A one-dimensional complex ABC with contact forces

The real line holds one particle A of mass 9 and charge −1, one particle B of mass 1 and charge −1 and one particle C of mass 9 and charge 2. H = Σpᵢ²/2mᵢ + Σgᵢⱼδ(xᵢ − xⱼ) over three pairs (ħ = 1), with the charges' products g(AB) = 1, g(AC) = −2 and g(BC) = −2. Is ABC stable, and where is the bottom E of its spectrum?

Decimal bounds, including those on the margin of stability, are rounded outwards (lower ones down, upper ones up). Percentages come from the printed bounds.

A pair of reduced mass μ has the cusp exp(−κ|x|), with κ = −μg: κ(AB) = −1 × 9/10 = −9/10, κ(AC) = 2 × 9/2 = 9 and κ(BC) = 2 × 9/10 = 9/5. So AC is bound at −½ × 9 × 2 = −9 and BC is bound at −½ × 9/5 × 2 = −9/5.

Hall–Post: the internal kinetic energy is the sum of the pairs' relative ones with weights (mᵢ + mⱼ)/19, and each weight divides that pair's energy. Dropping the AB repulsion leaves E ≥ −9/(18/19) − (9/5)/(10/19) = −323/25 = −12.9200.

Barta: E is at least the least Hψ/ψ of any positive ψ. The product ψ of the three cusps cancels every δ, and decays in each gap at the rate a = Σκ of the pairs spanning it. With vᵢ = −∂ᵢ ln ψ/mᵢ, the three orderings up to reflection have
ordering | a | v | Hψ/ψ = −Σ½mv² | probability
ABC | 81/10, 54/5 | −9/10, −27/10, 6/5 | −729/200 − 729/200 − 162/25 = −1377/100 | 1/22
ACB | 81/10, 9/10 | −9/10, 4/5, 9/10 | −729/200 − 72/25 − 81/200 = −693/100 | 6/11
BAC | 9/10, 54/5 | −9/10, −11/10, 6/5 | −81/200 − 1089/200 − 162/25 = −1233/100 | 9/22
The least value, in ABC, proves E ≥ −1377/100 = −13.7700. The probabilities go as 1/Πa, and averaging gives E ≤ −189/20 = −9.4500.

The v need not be a gradient. Squaring ∂ᵢ + mᵢvᵢ proves E ≥ −max Σ½mv² whenever the separation speeds of two neighbours, before and after their exchange, add up to at least −2g: −2 for AB, 4 for AC and 4 for BC. The optimum rounds to this, with v reversed and negated in mirror images.
ordering | v | Σ½mv²
ABC | −0.67, −2.63, 0.97 | 9.71255
ACB | −1.06, 0.91, 1.31 | 9.6407
BAC | −0.92, −0.96, 1.07 | 9.72245
In ACB, for instance, AC has 1.97 + 2.03 = 4 with CAB and CB has 0.4 + 3.6 = 4 with ABC. Hence E ≥ −9.72245.

For an upper bound, let the rate in a gap depend freely on the two groups that it separates: a = 8.8 for A–BC, 1.1 for B–AC and 10.2 for C–AB.
ordering | probability | v | Σ½mv² | contacts Σga
ABC | 0.0547 | −44/45, −1.4, 17/15 | 11.06 | 8.8 − 20.4 = −11.6
ACB | 0.5075 | −44/45, 77/90, 1.1 | 8.201 | −17.6 − 2.2 = −19.8
BAC | 0.4378 | −1.1, −91/90, 17/15 | 10.99 | 1.1 − 20.4 = −19.3
The unrounded entries give E ≤ −9.5555, and sums of 3, 8 and 24 such functions give −9.5851, −9.6123 and −9.6151 (0.61 s).

Against E ≤ −9.6151, relative gaps are 34% for Hall–Post, 43% for Barta and 0.71% for the unrounded v, whose bound is −9.6836 (8 ms). Dropping the AB repulsion lowers that to −10.878. Uncertified, the optimum's multipliers (and the trial state) give probability 0.465 (0.488) to ACB, 0.464 (0.456) to BAC and 0.071 (0.056) to ABC, while ⟨δ⟩ is 0.85 (0.90) for AB, 8.88 (8.93) for AC and 1.23 (1.14) for BC.

Thresholds are −9 for B + AC, −9/5 for A + BC and 0 for C + AB. So ABC is stable, by at least 0.6151 and at most 0.6836, against B + AC.